Glauber dynamics of a lattice gas on the star lattice 3.12.12

Every site of the star lattice 3.12.12 (each site has 2 triangle bonds and 1 linking bond) has a particle (●) or none (○). A configuration's weight has a factor 0 per triangle bond with both ends occupied, 3 per linking bond with both ends occupied and 1/5 per particle. At rate 1 each site is redrawn given the rest. Bound the generator's least nonzero decay rate Δ, for all large periodic systems whose sides are multiples of 6 cells.

All bounds and ranges are rounded outwards (lower limits down, upper ones up). The percentage width comes from the printed bounds.

Dobrushin's bound. A one-site difference between two coupled copies heals at rate 1. It spreads to a neighbour no faster than its influence, the total variation by which it changes that neighbour's law. So Δ ≥ 1 − Σ influence. Throughout, outside neighbours are treated as independent, even if shared or adjacent, which only adds cases. A site's law, as one neighbour (the partner) changes, with one row for each value of its odds:
other neighbours | odds ●:○ without the partner | P(●) if the partner is ●, ○ | influence
triangle bond:
triangle ●, linking ● | 0:1 | 0, 0 | 0
triangle ○, linking ● | 3:5 | 0, 3/8 | 3/8
triangle ○, linking ○ | 1:5 | 0, 1/6 | 1/6
linking bond:
triangle ●● | 0:1 | 0, 0 | 0
triangle ○○ | 1:5 | 3/8, 1/6 | 5/24
Here 1 − (2·3/8 + 1·5/24) gives Δ ≥ 1/24.

Pairs. Minus the generator is a sum H of projectors hₓ = 1 − (conditional average over site x), which commute unless adjacent, so H² ≥ H + Σ{h,h′} over bonds. Also {h,h′} ≥ −c(h + h′), with c the two sites' maximal correlation given the rest. The largest distinct values:
bond | their odds without each other | joint weights | c²
triangle | 3:5, 3:5 | [[0,3], [3,5]] | 9²/(3·8·3·8) = 9/64
linking | 1:5, 1:5 | [[3,5], [5,25]] | 50²/(8·30·8·30) = 25/576
So the largest c on each bond equals the largest influence, and this gains nothing on Dobrushin.

The coefficient of h may depend on the other sites, which h leaves alone. An exact check shows {h,h′} + ah + a′h′ ≥ 0 with these a, listed by the site's odds without its partner, for partner ●, ○ (a dash where h vanishes):
linking bond: 1:5 → −0.04, 0.38
triangle bond: 3:5 → –, 0.38; 1:5 → –, 0.17
Over its bonds, a site's a add up to −0.04 + 2·0.38 = 0.72 amid triangle ○○, linking ●; 0.38 + 2·0.17 = 0.72 amid triangle ○○, linking ○. The largest possible sum is 0.72, so Δ ≥ 0.28.

Clusters. A semidefinite program shares the products in H² among the bonds and the connected sets of k sites, so that each set's Σb{h,h′} + Σah is ≥ 0 for every boundary. Then Δ ≥ 1 − Σa, summed over the sets that contain a site.
k | shapes | boundary cases | Δ ≥ (each a constant) | Δ ≥ (each a depends on the neighbours) | unknowns in the latter | seconds
2 | 2 | 7 | 0.0416 | 0.294 | 4 | 0.02
3 | 2 | 22 | 0.429 | 0.562 | 16 | 0.03
4 | 3 | 42 | 0.525 | 0.612 | 30 | 0.07
5 | 3 | 78 | 0.569 | 0.622 | 51 | 0.2
Without the positive products of non-neighbours, k = 5 gives 0.561.

Upper bound. Δ ≤ ⟨H²⟩/⟨H⟩ for any test function. Take Σεₓuₓ, with u = 1, 0 on ●, ○ and ε having phases in multiples of π/3 whose differences have mean cosine −1/2 on triangle bonds and 1 on linking bonds (averaging over the pattern's symmetric images gives every such bond that mean). With dₓ = hₓuₓ, the ratio is 1 + 2Σ_bonds Re(ε*ε′)⟨dd′⟩/Σ_sites |ε|²⟨d²⟩. Each average lies between its extremes over all boundary conditions of a surrounding patch:
patch | ⟨d²⟩ | ⟨dd′⟩ triangle | ⟨dd′⟩ linking | Δ ≤
6 sites (0.01 s) | 0.096 to 0.121 | 0.0166 to 0.0234 | −0.0191 to −0.0086 | 0.792
10 sites (0.02 s) | 0.105 to 0.115 | 0.0195 to 0.0219 | −0.0191 to −0.0163 | 0.689
14 sites (0.03 s) | 0.109 to 0.113 | 0.0202 to 0.0215 | −0.0184 to −0.0166 | 0.675
20 sites (0.6 s) | 0.109 to 0.111 | 0.0208 to 0.0213 | −0.0175 to −0.0169 | 0.661
Per cell, the last is 1 + (−6·0.0208 − 6·0.0169)/(6·0.111). So 0.622 ≤ Δ ≤ 0.661, a width of 5.9% of the upper bound.